A lower bound worked in full for the fulvene radical anion (C₆H₆⁻), (3e, 3o)

The model geometry is planar C2v, with these bond lengths in Å: C1–C2 1.38; C2–C3, C2–C6 1.43; C3–C4, C5–C6 1.38; C4–C5 1.41; C1–H1, C1–H2 1.08; C3–H3, C6–H6 1.08; C4–H4, C5–H5 1.09. Angles: C3–C2–C1 127°, H1–C1–C2 122°, H3–C3–C2 125°, H4–C4–C3 126°. H is the Coulomb Hamiltonian of 3 electrons in the 3 natural orbitals of a ²B₁ CASSCF/6-31G solution, with 20 inner orbitals (10 a₁, 1 a₂, 2 b₁, 7 b₂) kept full.

Orbitals (C2v labels; main atomic weights):
1 (a₁): σ(C1–C2); C2 2p 37%, C1 2p 36%
2 (b₁): mixed π; C1 2p 66%, C3/C6 2p 17%
3 (a₁): σ*(C1–C2); C2 2p 28%, C1 2p 25%, C1 2s 23%

With E_pq = Σ_σ a†_pσ a_qσ, and leaving out the constant energy of the nuclei and inner orbitals, H = Σ h_pq E_pq + ½ Σ (pq|rs)(E_pq E_rs − δ_qr E_ps). The integrals below, rounded to whole millihartrees (mEh), define this finite model, whose lower bounds say nothing about the continuum. Those not related to them by permutation symmetry are zero.
h₁₁ = −1628, h₂₂ = −824, h₃₃ = −502, h₁₃ = −49
(11|11) = 712, (22|22) = 371, (33|33) = 712, (11|22) = 401, (11|33) = 687, (22|33) = 412
(12|12) = 19, (13|13) = 158, (23|23) = 22
(11|13) = 2, (12|23) = 19, (13|22) = 56, (13|33) = −7

Enclose its lowest doublet energy E by a trial state and a certificate short enough to check.

Energy bounds are rounded outwards (lower ones down, upper ones up), and floors on eigenvalues and the certificate's constant are rounded down. Gaps come from the printed energies.

The determinant Φ with occupations |210⟩ has E₀ = 2h₁₁ + h₂₂ + (11|11) + 2(11|22) − (12|12) = −2585. These orthogonal functions have its spin:
E₃₁²Φ/2, with coupling to Φ (13|13) = 158, lies −2h₁₁ + 2h₃₃ − (11|11) + (33|33) − 2(11|22) + 2(22|33) + (12|12) − (23|23) = 2271 above it
E₃₂E₂₁Φ, with squared norm 2 and coupling to Φ h₁₃ + (11|13) + (12|23) + (13|22) = 28
On Φ and these, H − E₀ has the lower triangle [0; 158, 2271; 28, −38, 2129]. The coefficients 1, −0.07, −0.01 give E ≤ −2585 − 11.3924/1.0051 ≤ −2596.33. Full CI, which is numerically exact, gives E ≤ −2596.552, so the correlation energy E₀ − E is 11.552 mEh.

On 3 electrons, H is a sum over pairs of K = (h + h′)/2 + v, where h and h′ act on the pair's two electrons and v is their repulsion. A doublet has on average 1.5 singlet and 1.5 triplet pairs. Each costs at least K's lowest eigenvalue for its spin (the D condition). The normalized pair 11 has 2×(−1628)/2 + 712 = −916.0, and 12 has (−1628 − 824)/2 + 401 ± 19. Here are K's blocks, as rounded lower triangles, each with a floor on its eigenvalues that was proved by exact elimination.
Singlet 11, 13, 22, 33: [−916.0; −31.8, −220.0; 19.0, 26.9, −453.0; 158.0, −44.5, 22.0, 210.0] ≥ −939.3
Singlet 12, 23: [−806.0; 50.5, −229.0] ≥ −810.4
Triplet 12, 23: [−844.0; −12.5, −273.0] ≥ −844.3
Triplet 13: −536.0
So E ≥ −1.5×939.3 − 1.5×844.3 = −2675.4, a gap of 683% of the correlation energy.

Holes give the Q condition. The full shell has the Fock elements F₁₁ = −1628 + 712 + 2×401 − 19 + 2×687 − 158 = 1083, F₂₂ = −824 + 371 + 2×401 − 19 + 2×412 − 22 = 1132, F₃₃ = −502 + 712 + 2×687 − 158 + 2×412 − 22 = 2228 and F₁₃ = 39, and the energy tr(h + F) = 1489. Its 3 holes have −F for h and the same repulsion, and form 1.5 singlet and 1.5 triplet pairs.
Singlet 11, 13, 22, 33: [−371.0; −24.7, −810.5; 19.0, 26.9, −761.0; 158.0, −37.5, 22.0, −1516.0] ≥ −1539.6
Singlet 12, 23: [−687.5; 55.5, −1246.0] ≥ −1251.5
Triplet 12, 23: [−725.5; −17.5, −1290.0] ≥ −1290.6
Triplet 13: −1126.5
So E ≥ 1489 − 1.5×1539.6 − 1.5×1290.6 = −2756.3, a gap of 1383%.

Subtracting squares first does better. Let γ_pq = ⟨E_pq⟩ and Γ_pq,rs = Σ_στ ⟨a†_pσ a†_qτ a_sτ a_rσ⟩ = Γ_qp,sr = Γ_rs,pq in a real state, so that ⟨H⟩ = Σ h_pq γ_pq + ½ Σ (pr|qs) Γ_pq,rs. ‖B‖² is ⟨B†B⟩ summed over any spin components, P†_pq = a†_p↑a†_q↓ + a†_q↑a†_p↓ (one term if p = q), and σ_pq = a†_p σ a_q with Pauli's matrices.
s₁ = ‖P†₁₃ − 0.12P†₁₁ − 0.01P†₃₃‖² = 2.0145 − 1.0144γ₁₁ − 1.0001γ₃₃ + 0.26γ₁₃ + 0.0072Γ₁₁,₁₁ + Γ₁₃,₁₃ + Γ₁₃,₃₁ + 0.00005Γ₃₃,₃₃ − 0.24Γ₁₁,₁₃ + 0.0012Γ₁₁,₃₃ − 0.02Γ₁₃,₃₃
s₂ = ‖σ₁₃ − 0.07σ₃₁ − 0.03σ₂₂‖² = 0.0147γ₁₁ + 0.0027γ₂₂ + 3γ₃₃ − 2.0098Γ₁₃,₁₃ − 1.0049Γ₁₃,₃₁ − 0.0027Γ₂₂,₂₂ + 0.42Γ₁₁,₃₃ + 0.1116Γ₁₂,₂₃ + 0.0558Γ₁₂,₃₂
s₃ = ‖P†₂₂ + 0.14P†₁₁‖² = 1.0196 − 0.0196γ₁₁ − γ₂₂ + 0.0098Γ₁₁,₁₁ + 0.5Γ₂₂,₂₂ + 0.14Γ₁₁,₂₂
s₄ = ‖P†₁₁ + 0.12P†₁₃ + 0.07P†₃₃‖² = 1.0337 − 1.0144γ₁₁ − 0.0193γ₃₃ − 0.2568γ₁₃ + 0.5Γ₁₁,₁₁ + 0.0144Γ₁₃,₁₃ + 0.0144Γ₁₃,₃₁ + 0.00245Γ₃₃,₃₃ + 0.24Γ₁₁,₁₃ + 0.07Γ₁₁,₃₃ + 0.0168Γ₁₃,₃₃

In ⟨H⟩ − 420.6s₁ − 347.2s₂ − 113.7s₃ − 74.6s₄, these coefficients change:
constant: −2.0145×420.6 − 1.0196×113.7 − 1.0337×74.6 ≥ −1040.35
γ₁₁: −1628 + 1.0144×420.6 − 0.0147×347.2 + 0.0196×113.7 + 1.0144×74.6 ≈ −1128.54
γ₂₂: −824 − 0.0027×347.2 + 113.7 ≈ −711.24
γ₃₃: −502 + 1.0001×420.6 − 3×347.2 + 0.0193×74.6 ≈ −1121.52
γ₁₃: −98 − 0.26×420.6 + 0.2568×74.6 ≈ −188.2
Γ₁₁,₁₁: 356 − 0.0072×420.6 − 0.0098×113.7 − 0.5×74.6 ≈ 314.56
Γ₁₃,₁₃: 687 − 420.6 + 2.0098×347.2 − 0.0144×74.6 ≈ 963.13
Γ₁₃,₃₁: 158 − 420.6 + 1.0049×347.2 − 0.0144×74.6 ≈ 85.23
Γ₂₂,₂₂: 185.5 + 0.0027×347.2 − 0.5×113.7 ≈ 129.59
Γ₃₃,₃₃: 356 − 0.00005×420.6 − 0.00245×74.6 ≈ 355.8
Γ₁₁,₁₃: 4 + 0.24×420.6 − 0.24×74.6 = 87.04
Γ₁₁,₂₂: 19 − 0.14×113.7 ≈ 3.08
Γ₁₁,₃₃: 158 − 0.0012×420.6 − 0.42×347.2 − 0.07×74.6 ≈ 6.45
Γ₁₂,₂₃: 38 − 0.1116×347.2 ≈ −0.75
Γ₁₂,₃₂: 112 − 0.0558×347.2 ≈ 92.63
Γ₁₃,₃₃: −14 + 0.02×420.6 − 0.0168×74.6 ≈ −6.84
Sharing each, unrounded, among its equal moments gives new integrals, and a new K.
Singlet 11, 13, 22, 33: [−499.43; −4.99, −76.68; 3.08, 26.87, −452.06; 6.45, −71.38, 22.00, −409.93] ≥ −499.96
Singlet 12, 23: [−499.89; −1.11, −482.38] ≥ −499.97
Triplet 12, 23: [−537.89; 0.36, −526.38] ≥ −537.91
Triplet 13: at least −247.14
So E ≥ −1040.35 − 1.5×499.97 − 1.5×537.91 = −2597.17, a gap of 5.3%, and with the short trial state −2597.17 ≤ E ≤ −2596.33.

What each square buys, with the weights optimized afresh each time:
square | E ≥ with those up to it | E ≥ with all but it
s₁ | −2609.0 | −2663.9
s₂ | −2600.6 | −2607.7
s₃ | −2597.4 | −2600.6
s₄ | −2597.2 | −2597.4

A semidefinite program over all squares of aa, a†a† and a†a (DQG) certifies −2596.765 (a gap of 1.8%, in 0.05 s). Adding T1 and T2′, the sums of two squares of cubic operators whose three-electron terms cancel, gives −2596.553 (exact but for rounding).